Three-index conditions on a few orbitals: cyanodiazomethane (C₂HN₃) with N1–N2 at 1.3 Å, (6e, 6o)

The model geometry is planar Cs, with these bond lengths in Å: N1–N2 1.12; C1–N2 1.26; C1–C2 1.41; C2–N3 1.15; C1–H 1.08. Angles: N1–N2–C1 180°, C1–C2–N3 180°, C2–C1–N2 122°, H–C1–N2 120°. From there N1–N2 is set to 1.3 Å, the pieces moving rigidly. H is the Coulomb Hamiltonian of 6 electrons in the 6 natural orbitals of a ¹A′ CASSCF/6-31G solution, with 14 inner orbitals (12 a′, 2 a″) kept full. This finite model is defined by its integrals in double precision, and its lower bounds say nothing about the continuum.

Orbitals (Cs labels; main atomic weights):
1 (a′): σ(N1–N2); N1 2p 49%, N2 2p 32%
2 (a″): π(N1–N2); N1 2p 69%, N2 2p 22%
3 (a′): in-plane π(N1–N2); N2 2p 57%, N1 2p 40%
4 (a′): in-plane π*(N1–N2); N1 2p 59%, N2 2p 38%
5 (a″): π*(N1–N2, C1–N2); N2 2p 39%, N1 2p 30%
6 (a′): σ*(N1–N2); N1 2p 45%, N2 2s 23%

The determinant Φ with occupations |222000⟩ lies at −239.3848 hartree. E is H's lowest singlet eigenvalue, in millihartree (mEh) from there, and −E will be called the correlation energy. On which orbitals must T1 and T2′ be imposed to mend the DQG lower bound?

Energy bounds are rounded outwards (lower ones down, upper ones up). The gaps and percentages that follow come from the printed numbers.

⟨H⟩ is linear in the one- and two-electron density matrices (the moments), so its minimum under conditions that every state obeys is a lower bound, here certified in interval arithmetic. The minimizing moments are called the optimum. With annihilators a, occupations n = a†a and their total N, ⟨B†B⟩ ≥ 0 for any linear combination B of monomials aa (D), a†a† (Q) or a†a (G). For aaa (T1) or a†aa (T2), the three-electron terms cancel in ⟨B†B + BB†⟩ ≥ 0. T2′ is ⟨B†B + CC†⟩ ≥ 0, where C is of type a†aa and B adds single annihilators to it. The moments are spin-invariant, and obey the sum rules ⟨X(N − 6)⟩ = ⟨XS_z⟩ = 0 for X = 1 or a†a.

Full CI (95 ¹A′ functions) gives a state Ψ with the leading weights |222000⟩ 0.898, |220200⟩ 0.029, |211110⟩ 0.023, |202020⟩ 0.017, |121101⟩ 0.011, |112011⟩ 0.0083 and occupations 1.965, 1.922, 1.896, 0.106, 0.076, 0.035. Ψ proves E ≤ −163.437 and is numerically exact, so a lower bound's gap to that is its own slack. DQG gives E ≥ −171.84 in 0.06 s, a gap of 8.403 mEh, or 5.1% of the correlation energy.

Restricted to k orbitals, T1 and T2′ are matrices with one row for each operator, or k(2k² − k + 1) spin-adapted rows. The DQG optimum, with (uncertified) occupations 1.962, 1.909, 1.881, 0.123, 0.087, 0.039, violates them by over 10⁻⁵ on 5 of the 15 pairs, 18 of the 20 triples and 15 of the 15 quadruples of orbitals. An eigenvalue is the least value of a condition's mean square over B with coefficients of norm 1. Each line below adds the conditions on one of the most violated sets to DQG, or on all sets of a size at once, as separate matrices.
orbitals | rows | lowest eigenvalue | E ≥ | DQG gap closed
{3,5} | 14 | −0.0061 | −171.80 | 0.5%
{2,4} | 14 | −0.0050 | −171.82 | 0.2%
{2,4,5} | 48 | −0.0076 | −171.69 | 1.8%
{3,4,5} | 48 | −0.0074 | −171.74 | 1.2%
{2,3,4} | 48 | −0.0072 | −171.69 | 1.8%
{2,3,4,5} | 116 | −0.013 | −170.90 | 11%
{1,3,4,5} | 116 | −0.0086 | −171.70 | 1.7%
{2,3,4,6} | 116 | −0.0085 | −171.56 | 3.3%
{2,4,5,6} | 116 | −0.0083 | −171.50 | 4.0%
all pairs | 210 | – | −171.76 | 1.0%
all triples | 960 | – | −171.45 | 4.6%
all quadruples | 1740 | – | −169.51 | 28%

Now grow the best of those quadruples, 2 [π(N1–N2)], 3 [in-plane π(N1–N2)], 4 [in-plane π*(N1–N2)] and 5 [π*(N1–N2, C1–N2)], by adding each time the orbital that exposes the lowest eigenvalue. The DQG optimum violates T1 on the set. Take B₁ = a₅↑a₃↓a₂↑ and B₂ = a₅↓a₃↑a₂↑ (braces are anticommutators).
rounded mean of | Ψ | DQG
{B₁†, B₁} = n₂↑n₃↓n₅↑ + (1−n₂↑)(1−n₃↓)(1−n₅↑) = 1 − n₂↑ − n₃↓ − n₅↑ + n₂↑n₃↓ + n₂↑n₅↑ + n₃↓n₅↑ | 0.0036 | 0.0043
{B₂†, B₂} = n₂↑n₃↑n₅↓ + (1−n₂↑)(1−n₃↑)(1−n₅↓) | 0.0097 | 0.0037
{B₁†, B₂} = [n₂↑ + (1−n₂↑)]a†₃↓a†₅↑a₅↓a₃↑ = a†₃↓a†₅↑a₅↓a₃↑ | 0.0038 | 0.0077
In the last column the cross term's size exceeds the Cauchy–Schwarz limit √(0.0043×0.0037) = 0.0040. For B = B₁ − B₂, ⟨B†B + BB†⟩ = 0.0043 + 0.0037 − 2×0.0077 = −0.0074, against 0.0057 in Ψ.
The DQG optimum violates T2′ on the set. Take B₁ = a†₄↑a₅↑a₂↑ and B₂ = a†₄↓a₅↑a₂↓.
rounded mean of | Ψ | DQG
{B₁†, B₁} = n₂↑(1−n₄↑)n₅↑ + (1−n₂↑)n₄↑(1−n₅↑) = n₄↑ − n₂↑n₄↑ + n₂↑n₅↑ − n₄↑n₅↑ | 0.0047 | 0.0047
{B₂†, B₂} = n₂↓(1−n₄↓)n₅↑ + (1−n₂↓)n₄↓(1−n₅↑) | 0.0109 | 0.0037
{B₁†, B₂} = −[n₅↑ + (1−n₅↑)]a†₂↑a†₄↓a₄↑a₂↓ = −a†₂↑a†₄↓a₄↑a₂↓ | −0.0038 | −0.0073
In the last column the cross term's size exceeds the Cauchy–Schwarz limit √(0.0047×0.0037) = 0.0042. For B = B₁ + B₂, ⟨B†B + BB†⟩ = 0.0047 + 0.0037 − 2×0.0073 = −0.0062, against 0.0080 in Ψ. With 116 rows on {2,3,4,5} (0.1 s), E ≥ −170.90: 11% of the DQG gap is closed.

Adding orbital 1 or 6 would expose an eigenvalue of −0.0035 or −0.0037, so 6 [σ*(N1–N2)] is next. The previous optimum violates T1 on the enlarged set. Take B₁ = a₆↓a₆↑a₅↑ and B₂ = a₅↑a₂↓a₂↑.
rounded mean of | Ψ | optimum
{B₁†, B₁} = n₅↑n₆↑n₆↓ + (1−n₅↑)(1−n₆↑)(1−n₆↓) = 1 − n₅↑ − n₆↑ − n₆↓ + n₅↑n₆↑ + n₅↑n₆↓ + n₆↑n₆↓ | 0.9406 | 0.9388
{B₂†, B₂} = n₂↑n₂↓n₅↑ + (1−n₂↑)(1−n₂↓)(1−n₅↑) | 0.0016 | 0.0005
{B₁†, B₂} = [n₅↑ + (1−n₅↑)]a†₆↑a†₆↓a₂↓a₂↑ = a†₆↑a†₆↓a₂↓a₂↑ | −0.0176 | −0.0297
In the last column the cross term's size exceeds the Cauchy–Schwarz limit √(0.9388×0.0005) = 0.0217. For B = B₁ + 23B₂, ⟨B†B + BB†⟩ = 0.9388 + 529×0.0005 − 46×0.0297 = −0.1629, against 0.9774 in Ψ.
The previous optimum violates T2′ on the enlarged set. Take B₁ = a†₆↓a₆↑a₅↑, B₂ = a†₄↓a₅↑a₄↑ and B₃ = a†₂↓a₅↑a₂↑.
rounded mean of | Ψ | optimum
{B₁†, B₁} = n₅↑n₆↑(1−n₆↓) + (1−n₅↑)(1−n₆↑)n₆↓ = n₆↓ + n₅↑n₆↑ − n₅↑n₆↓ − n₆↑n₆↓ | 0.0088 | 0.0083
{B₂†, B₂} = n₄↑(1−n₄↓)n₅↑ + (1−n₄↑)n₄↓(1−n₅↑) | 0.0112 | 0.0082
{B₃†, B₃} = n₂↑(1−n₂↓)n₅↑ + (1−n₂↑)n₂↓(1−n₅↑) | 0.0038 | 0.0061
{B₁†, B₂} = −[n₅↑ + (1−n₅↑)]a†₄↓a†₆↑a₆↓a₄↑ = −a†₄↓a†₆↑a₆↓a₄↑ | 0.0034 | 0.0043
{B₁†, B₃} = −[n₅↑ + (1−n₅↑)]a†₂↓a†₆↑a₆↓a₂↑ = −a†₂↓a†₆↑a₆↓a₂↑ | −0.0015 | −0.0024
{B₂†, B₃} = [n₅↑ + (1−n₅↑)]a†₂↓a†₄↑a₄↓a₂↑ = a†₂↓a†₄↑a₄↓a₂↑ | 0.0038 | 0.0060
For B = B₁ − B₂ + B₃, the last column gives ⟨B†B + BB†⟩ = 0.0083 + 0.0082 + 0.0061 − 2×0.0043 − 2×0.0024 − 2×0.0060 = −0.0028, against 0.0064 in Ψ. With 230 rows on {2,3,4,5,6} (0.2 s), E ≥ −170.22: 19% of the DQG gap is closed.

Orbital 1 [σ(N1–N2)] comes last. The previous optimum violates T1 on the enlarged set. Take B₁ = a₅↑a₂↓a₁↑ and B₂ = a₆↑a₁↓a₁↑.
rounded mean of | Ψ | optimum
{B₁†, B₁} = n₁↑n₂↓n₅↑ + (1−n₁↑)(1−n₂↓)(1−n₅↑) = 1 − n₁↑ − n₂↓ − n₅↑ + n₁↑n₂↓ + n₁↑n₅↑ + n₂↓n₅↑ | 0.0169 | 0.0175
{B₂†, B₂} = n₁↑n₁↓n₆↑ + (1−n₁↑)(1−n₁↓)(1−n₆↑) | 0.0011 | −0.0002
{B₁†, B₂} = [n₁↑ + (1−n₁↑)]a†₂↓a†₅↑a₆↑a₁↓ = a†₂↓a†₅↑a₆↑a₁↓ | −0.0018 | −0.0043
The last column's −0.0002 for B₂ is already impossible, and the cross term makes it worse. For B = B₁ + 3B₂, ⟨B†B + BB†⟩ = 0.0175 − 9×0.0002 − 6×0.0043 = −0.0101, against 0.0160 in Ψ.
The previous optimum violates T2′ on the enlarged set. Take B₁ = a†₆↓a₆↑a₄↑ and B₂ = a†₃↓a₆↑a₁↑.
rounded mean of | Ψ | optimum
{B₁†, B₁} = n₄↑n₆↑(1−n₆↓) + (1−n₄↑)(1−n₆↑)n₆↓ = n₆↓ + n₄↑n₆↑ − n₄↑n₆↓ − n₆↑n₆↓ | 0.0077 | 0.0075
{B₂†, B₂} = n₁↑(1−n₃↓)n₆↑ + (1−n₁↑)n₃↓(1−n₆↑) | 0.0012 | 0.0000
{B₁†, B₂} = [n₆↑ + (1−n₆↑)]a†₃↓a†₄↑a₆↓a₁↑ = a†₃↓a†₄↑a₆↓a₁↑ | −0.0012 | −0.0034
In the last column B₂ has a mean square of about zero, which by Cauchy–Schwarz leaves no room for such a cross term. For B = B₁ + 2B₂, ⟨B†B + BB†⟩ = 0.0075 + 4×0.0000 − 4×0.0034 = −0.0061, against 0.0077 in Ψ. With 402 rows on {1,2,3,4,5,6} (0.5 s), E ≥ −164.781: 84% of the DQG gap is closed, and 1.344 mEh (0.82% of the correlation energy) is left.

Leaving one orbital out loses part of the full gain, from DQG to T1 and T2′ on all orbitals:
orbital | occupation in Ψ | E ≥ | share of the full gain lost
1 [σ(N1–N2)] | 1.965 | −170.22 | 77%
2 [π(N1–N2)] | 1.922 | −170.42 | 80%
3 [in-plane π(N1–N2)] | 1.896 | −170.17 | 76%
4 [in-plane π*(N1–N2)] | 0.106 | −170.27 | 78%
5 [π*(N1–N2, C1–N2)] | 0.076 | −170.31 | 78%
6 [σ*(N1–N2)] | 0.035 | −170.26 | 78%